Closed-form bounds for cyclooctatetraene in the Hubbard model

The molecule is C₈H₈, with the SMILES C1=CC=CC=CC=C1. Its eight carbons, numbered in that order, have one π orbital each, and the eight bonds are 1–2–…–8 and 1–8. The Hamiltonian is H = −t Σ hᵢⱼ + U Σ nᵢ↑nᵢ↓, where hᵢⱼ = Σσ (c†ᵢσ cⱼσ + h.c.) hops along a bond. Here t = 1 and U = 4, so energies are in units of t.

We bracket E₀, the lowest energy of this finite lattice model with eight π electrons, from the bond graph and its spectrum. Working figures are rounded, while bounds come from interval arithmetic.

Bounds are rounded outwards (lower ones down, upper ones up), and working figures to the nearest. Gaps and percentages come from the printed bounds, and a percentage after “at least” is rounded down.

The graph is bipartite, with the four atoms 1, 3, 5 and 7 on one sublattice and four on the other, so by Lieb's theorem the ground state has spin 0. Its adjacency matrix A has two zero eigenvalues, and the others are ±x, where y = x² solves y³ − 8y² + 20y − 16 = 0. So x = 2 and 1.4142 (twice). Dropping the repulsion gives E₀ ≥ −2Σx ≥ −9.657.

At half filling the repulsion equals 2Σ(nᵢ − 1)². Give each atom all of its repulsion and half of each hop. Its d neighbours act as one orbital with hopping √d/2, so that star's lowest energy is 1 − √(1 + d). With eight of degree 2, E₀ ≥ −8×0.7321 = −5.8568.

Langer and Mattis's bound splits H − 8 by spin, into two copies of Tσ + Σsᵢ(nᵢσ − ½), where Tσ is one spin's hopping and sᵢ = 2nᵢ,−σ − 1 = ±1 is conserved. With s the diagonal matrix of those signs, each is at least −½tr√(A² + 1 − (As + sA)). Changing sign on one sublattice reverses only the last term, so by concavity it can be dropped:
E₀ ≥ 8 − tr√(A² + 1) ≈ 8 − 2(2.2361 + 2×1.7320) − 2×1 = −5.4002, and the certified bound is E₀ ≥ −5.401.

For upper bounds, let the two spins fill the negative levels of −A with opposite staggered potentials ±Δ. At Δ = 1.5, with ω = √(x² + Δ²), each eigenvalue ±x contributes −x²/ω to the hopping energy and Δ/ω to the total staggered moment.

x | eigenvalues | ω | x²/ω | Δ/ω
2.0000 | 2 | 2.5000 | 1.6000 | 0.6000
1.4142 | 4 | 2.0615 | 0.9701 | 0.7276
0.0000 | 2 | 1.5000 | 0.0000 | 1.0000

The hopping energy is −7.0804, and the moment per atom is m = 0.76380. Each atom's double occupancy is (1 − mᵢ²)/4, and uneven moments only lower the total, so this spin-density wave's repulsion is at most 8(1 − m²) ≈ 3.3329, and E₀ ≤ −3.747.

A product of singlets puts the two-electron ground state on 1–8, 2–3, 4–5 and 6–7 (2 − √8 = −0.8284 each). The other four bonds average to zero, so E₀ ≤ −3.313.

With the spin-density wave, −5.401 ≤ E₀ ≤ −3.747, a gap of 44% of that state's binding energy from separate atoms. A Lanczos vector over 4900 determinants reaches −4.603, so at least 51% of that gap is on the upper side. The ground state is also a trial state at any other U′, with energy E₀ + (U′ − 4)D, where D = Σ⟨nᵢ↑nᵢ↓⟩. Langer and Mattis's bound is −8.276 at U′ = 1 and −3.151 at U′ = 9, so (−3.151 + 4.603)/5 ≤ D ≤ (−4.603 + 8.276)/3. The mean double occupancy D/8 therefore lies between 0.036 and 0.154.